Building the Kantorovich potential of six atoms on 11 sites of a triangular lattice

A finite lattice model has six atoms, at most one per site. Along two unit vectors at 60°, the sites are A (2,0), B (3,0), C (0,1), D (1,1), E (2,1), F (3,1), G (0,2), H (1,2), J (2,2), K (0,3), L (1,3):

     A B
  C D E F
   G H J
    K L

The soft-core pair energy 100/(1 + r⁶/8) is rounded to w = 89, 23, 11, 2, 1 at squared distances r² = 1, 3, 4, 7, 9. The mean occupations are ρ = A 0.8, B 0.25, C 0.8, D 0.7, E 0.2, F 0.6, G 0.6, H 0.2, J 0.75, K 0.25, L 0.85. A plan is a mixture of configurations (lists of occupied sites) with these means, and V is the least mean repulsion of any plan. No quantum state with these occupations has less.

The pair energies are
   B  C  D  E  F  G  H  J  K  L
A 89 23 89 89 23 11 23 11  2  2
B     2 23 89 89  2 11 23  1  2
C       89 11  1 89 23  2 11  2
D          89 11 89 89 23 23 11
E             89 23 89 89 11 23
F                 2 23 89  2 11
G                   89 11 89 23
H                      89 89 89
J                         23 89
K                            89

Given any potential u on the sites, call a configuration's repulsion minus its sum of u its net energy. If c is the lowest of the 462 net energies, averaging gives V ≥ c + Σ u_i ρ_i. Start from u = 0. The lowest configuration is ABCFKL, so V ≥ c = 89 + 23 + 23 + 2 + 2 + 2 + 89 + 1 + 2 + 1 + 11 + 2 + 2 + 11 + 89 = 349.

If every lowest configuration has at most k atoms in a set S, but ρ(S) > k, raising u on S by δ gains δ(ρ(S) − k), until a fuller configuration ties. Each step scans many sets for an S with a large gain. It lists the configurations that are lowest, then one that ties with them soonest and its present net energy.
1. S = DEGHJ has ρ = 2.45 but gets none from ABCFKL. ABCGJL has 2 there, at 381, so δ = 32/2 = 16. Now u = (0, 0, 0, 16, 16, 0, 16, 16, 16, 0, 0), c = 349, V ≥ 388.2.
2. S = ADEHJL has ρ = 3.5 but gets at most 3 from ABCFKL, ABCGJL. ACDFJL has 4 there, at 476 − 16 − 16 = 444, so δ = 95. Now u = (95, 0, 0, 111, 111, 0, 16, 111, 111, 0, 95), c = 64, V ≥ 435.7.
3. S = BCDEFGHK has ρ = 3.6 but gets 3 from ABCGJL, ACDFJL. ACDFKL has 4 there, at 389 − 95 − 111 − 95 = 88, so δ = 24. Now u = (95, 24, 24, 135, 135, 24, 40, 135, 111, 24, 95), c = −8, V ≥ 450.1.
4. S = CDG has ρ = 2.1 but gets at most 2 from ABCGJL, ACDFJL, ACDFKL, ACEFKL. BCDGJL has 3 there, at 480 − 24 − 24 − 135 − 40 − 111 − 95 = 51, so δ = 59. Now u = (95, 24, 83, 194, 135, 24, 99, 135, 111, 24, 95), c = −126, V ≥ 456.
5. S = ABCDEFGHJK has ρ = 5.15 but gets 5 from ABCGJL, ACDFJL, ACDFKL, BCDGJL. ACDFJK has 6 there, at 422 − 95 − 83 − 194 − 24 − 111 − 24 = −109, so δ = 17. Now u = (112, 41, 100, 211, 152, 41, 116, 152, 128, 41, 95), c = −211, V ≥ 458.55.
6. S = EH has ρ = 0.4 but gets none from ABCGJL, ACDFJK, ACDFJL, ACDFKL, BCDGJL. ACEGJL has 1 there, at 498 − 112 − 100 − 152 − 116 − 128 − 95 = −205, so δ = 6. Now u = (112, 41, 100, 211, 158, 41, 116, 158, 128, 41, 95), c = −211, V ≥ 460.95.
7. S = FGH has ρ = 1.4 but gets 1 from ABCGJL, ACDFJK, ACDFJL, ACDFKL, ACEGJL, BCDGJL. ACDFHL has 2 there, at 509 − 112 − 100 − 211 − 41 − 158 − 95 = −208, so δ = 3. Now u = (112, 41, 100, 211, 158, 44, 119, 161, 128, 41, 95), c = −214, V ≥ 462.15.
8. S = BEFHJKL has ρ = 3.1 but gets 3 from ABCGJL, ACDFHL, ACDFJK, ACDFJL, ACDFKL, ACEGJL, ADFGJL, BCDGJL. BCDJKL has 4 there, at 413 − 41 − 100 − 211 − 128 − 41 − 95 = −203, so δ = 11. Now u = (112, 52, 100, 211, 169, 55, 119, 172, 139, 52, 106), c = −247, V ≥ 463.25.
9. S = GHK has ρ = 1.05 but gets at most 1 from ABCGJL, ACDFHL, ACDFJK, ACDFJL, ACDFKL, ACEGJL, ADFGJL, BCDGJL, BCDJKL. ACFGHL has 2 there, at 434 − 112 − 100 − 55 − 119 − 172 − 106 = −230, so δ = 17. Now u = (112, 52, 100, 211, 169, 55, 136, 189, 139, 69, 106), c = −264, V ≥ 464.1.
10. S = BEF has ρ = 1.05 but gets 1 from ABCGJL, ACDFHL, ACDFJK, ACDFKL, ACEGJL, ACFGHL, ADFGJL, BCDGJL, BCDJKL. ACEFGL has 2 there, at 422 − 112 − 100 − 169 − 55 − 136 − 106 = −256, so δ = 8. Now u = (112, 60, 100, 211, 177, 63, 136, 189, 139, 69, 106), c = −272, V ≥ 464.5.

The lowest configurations can now be mixed into ρ, and such a plan attains the bound:
probability | configuration | repulsion | sum of u
0.2 | ADFGJL | 495 | 767
0.15 | ACDFHL | 509 | 781
0.15 | ACDFJK | 422 | 694
0.15 | ACEGJL | 498 | 770
0.1 | BCDGJL | 480 | 752
0.1 | BCDJKL | 413 | 685
0.05 | ABCGJL | 381 | 653
0.05 | ACEFGL | 422 | 694
0.05 | ACFGHL | 434 | 706
Hence V = 0.2·495 + 0.15·509 + 0.15·422 + 0.15·498 + 0.1·480 + 0.1·413 + 0.05·381 + 0.05·422 + 0.05·434 = 464.5, which is 118.99 below the mean field, Σ_{i<j} w_ij ρ_i ρ_j ≈ 583.49. Relative to that 118.99, the gap was 97% initially, 24% after step 2, 5.0% after step 5, 1.1% after step 8 and 0.34% after step 9.